Bounds on ground-state correlations in the Hubbard model on the kagome lattice at n = 5/3

Spin-½ electrons move on an infinite two-dimensional lattice with sites A, B and C in each cell. Each cell's bonds, with the far end's cell offset in brackets, are A–B, A–C, B–C, B–A(1,0), C–A(0,1), B–C(1,−1). Each site has four bonds.

  H = −Σ_bonds t T_ij + Σ_sites U d_i,

with T_ij = Σ_σ (c†_iσ c_jσ + h.c.), n_i = n_i↑ + n_i↓ and d_i = n_i↑ n_i↓. Here t = 1 and U = 4. There are n = 5/3 electrons per site, or 5 per cell, and e is the ground-state energy per site. What can be proved about ⟨d(A00)⟩ and ⟨S(A00)·S(B00)⟩, with S_i the spin at i, and about other local means, in any ground state averaged over the translations and point symmetries of H? Sites are named by position, so B10 is site B of cell (1,0).

Bounds and proved ranges are rounded outwards (lower ends down, upper ends up), and a tiny safety margin can shift even round values. Percentages and ratios come from the printed numbers.

Averaging also over spin rotations changes none of the means bounded here. The state's expectation values (moments) have the given density, and obey four more kinds of constraint. Minimizing and maximizing a mean over all symmetric moments that do so is a semidefinite program, whose dual certifies the range.

Positivity: ⟨O†O⟩ ≥ 0 for every O on one bond, and for all linear combinations of the following. Operators are taken from windows: those of radius 0 to 3, counted in bonds, around the sites A00 B00 C00 A01 hold 4, 11, 24 and 41 sites. The largest supplies c_i; b_i. That of radius 0 supplies S_i; {n_i, n_i²}; c_i c_i; c†_i c_j; c_i c_j; ñ_i c_j; S_i c_j; c†_i c_j c_j; S_i S_j; S_i c_l. Here a pair i, j is a bond; l is two bonds from i; ñ_i = n_i − 1; b_iσ = (2n_i,−σ − 1)c_iσ. Adjoints and all spin components are included. Positivity is also imposed for all O on the sites A00 B00 C00, A01 B01 C10 and A00 B00 A10. These involve 760 moments and give e ≥ 1.999999.

Energy: a ground state lies below every trial state. Uncorrelated sites, filled at random so as to minimize just the on-site terms, have energy 8/3. A Hartree–Fock state (local spins up to 0.17, a net spin of 0.17 per site) gives e ≤ 2.000043. Separate strips holding 8/9 of the bonds, in matrix-product states of bond dimension 20, give e ≤ 2.039295. So the moments' energy is held below 2.000043.

Stationarity: ⟨[H, O]⟩ = 0 for every number-conserving O. A search among O of low degree gave 26 independent equations with no new moments. An example follows. We write P_ij = c†_i↑ c†_i↓ c_j↓ c_j↑ + h.c., X_ij = Σ_σ (c†_iσ c_jσ + h.c.) n_i,−σ, Y_ij = Σ_σ (c†_iσ c_jσ + h.c.)(n_i,−σ − n_j,−σ)², S_ij = ½ c†_i σ c_j + h.c. (σ being the Pauli matrices) and R_kij = c†_k↑ c†_k↓ (c_i↓ c_j↑ + c_j↓ c_i↑) + h.c.
O = Σ_σ n_i,−σ c†_iσ c_jσ − h.c., with i = B01, j = A01, gives after merging equivalent terms
  4⟨d(A01)⟩ − ⟨n(A01) n(B01)⟩ + 4⟨S(A01)·S(B01)⟩ + 2⟨P(A01,B01)⟩ + ⟨X(A01,B01)⟩ + 2⟨Y(A01,B01)⟩ + ⟨X(A01,A11)⟩ + ⟨X(C00,B01)⟩ − 0.5⟨n(A01) T(B01,C01)⟩ + 2⟨S(A01)·S(B01,C01)⟩ + ⟨R(A01,B01,C01)⟩ − 0.5⟨n(B01) T(A01,A11)⟩ + 2⟨S(B01)·S(A01,A11)⟩ + ⟨R(B01,A01,A11)⟩ − 0.5⟨n(B01) T(A01,C10)⟩ + 2⟨S(B01)·S(A01,C10)⟩ + ⟨R(B01,A01,C10)⟩ = 0.

Stability: the state is a ground state of H − μN for some chemical potential μ, so ⟨O†[H − μN, O]⟩ ≥ 0. This is imposed for linear combinations of one-site operators from the window of radius 0. Since μ is unknown, they have to conserve N. For Hermitian O it is the sum rule ⟨[O, [H, O]]⟩ ≥ 0:
  O = d(A00) gives 4⟨X(A00,B00)⟩ ≥ 0;
  O = n(A00) gives 4⟨T(A00,B00)⟩ ≥ 0.

The table has the proved ranges as constraints are added, and then as some are weakened again.
constraints | ⟨d(A00)⟩ | ⟨S(A00)·S(B00)⟩ | seconds
single bonds and energy | 0.6666 to 0.7908 | −0.2303 to 0.0417 | <0.1
positivity and energy | 0.6666 to 0.6667 | 0.0063 to 0.0315 | 5
+ stationarity | 0.6666 to 0.6667 | 0.0063 to 0.0315 | 6
+ stability | 0.6666 to 0.6667 | 0.0063 to 0.0315 | 6
no energy ceiling | 0.6666 to 0.8334 | −0.1027 to 0.0834 | 4
no energy ceiling and no stability | 0.6666 to 0.8334 | −0.1027 to 0.0834 | 4
For ⟨S(A00)·S(B00)⟩, stationarity leaves the range as it is. With no ceiling it is 7.4 times as wide.

With all constraints, the proved ranges are these, beside uncertified values.
mean | bonds apart | proved range | best trial state
⟨d(A00)⟩ | 0 | 0.6666 to 0.6667 | 0.6667
⟨T(A00,B00)⟩ | 1 | 0.3333 to 0.3334 | 0.3333
⟨T(A00,A01)⟩ | 2 | −0.326 to 0.069 | −0.104
⟨T(B00,A01)⟩ | 2 | −0.402 to −0.008 | −0.229
⟨S(A00)·S(B00)⟩ | 1 | 0.0063 to 0.0315 | 0.0208
⟨S(B00)·S(A01)⟩ | 2 | −0.086 to 0.050 | 0.025
⟨S(A00)·S(A01)⟩ | 2 | −0.086 to 0.051 | 0.027
⟨n(A00) n(B00)⟩ | 1 | 2.692 to 2.793 | 2.750
⟨n(A00) n(A01)⟩ | 2 | 2.666 to 2.882 | 2.775
⟨P(A00,B00)⟩ | 1 | −0.0001 to 0.0001 | 0.0000

The sign of the spin correlation is ferromagnetic for ⟨S(A00)·S(B00)⟩, and left open for ⟨S(B00)·S(A01)⟩ and ⟨S(A00)·S(A01)⟩. The energy itself is known to 0.0066% of the 0.666624 gained over the uncorrelated sites: 1.999999 ≤ e ≤ 2.000043.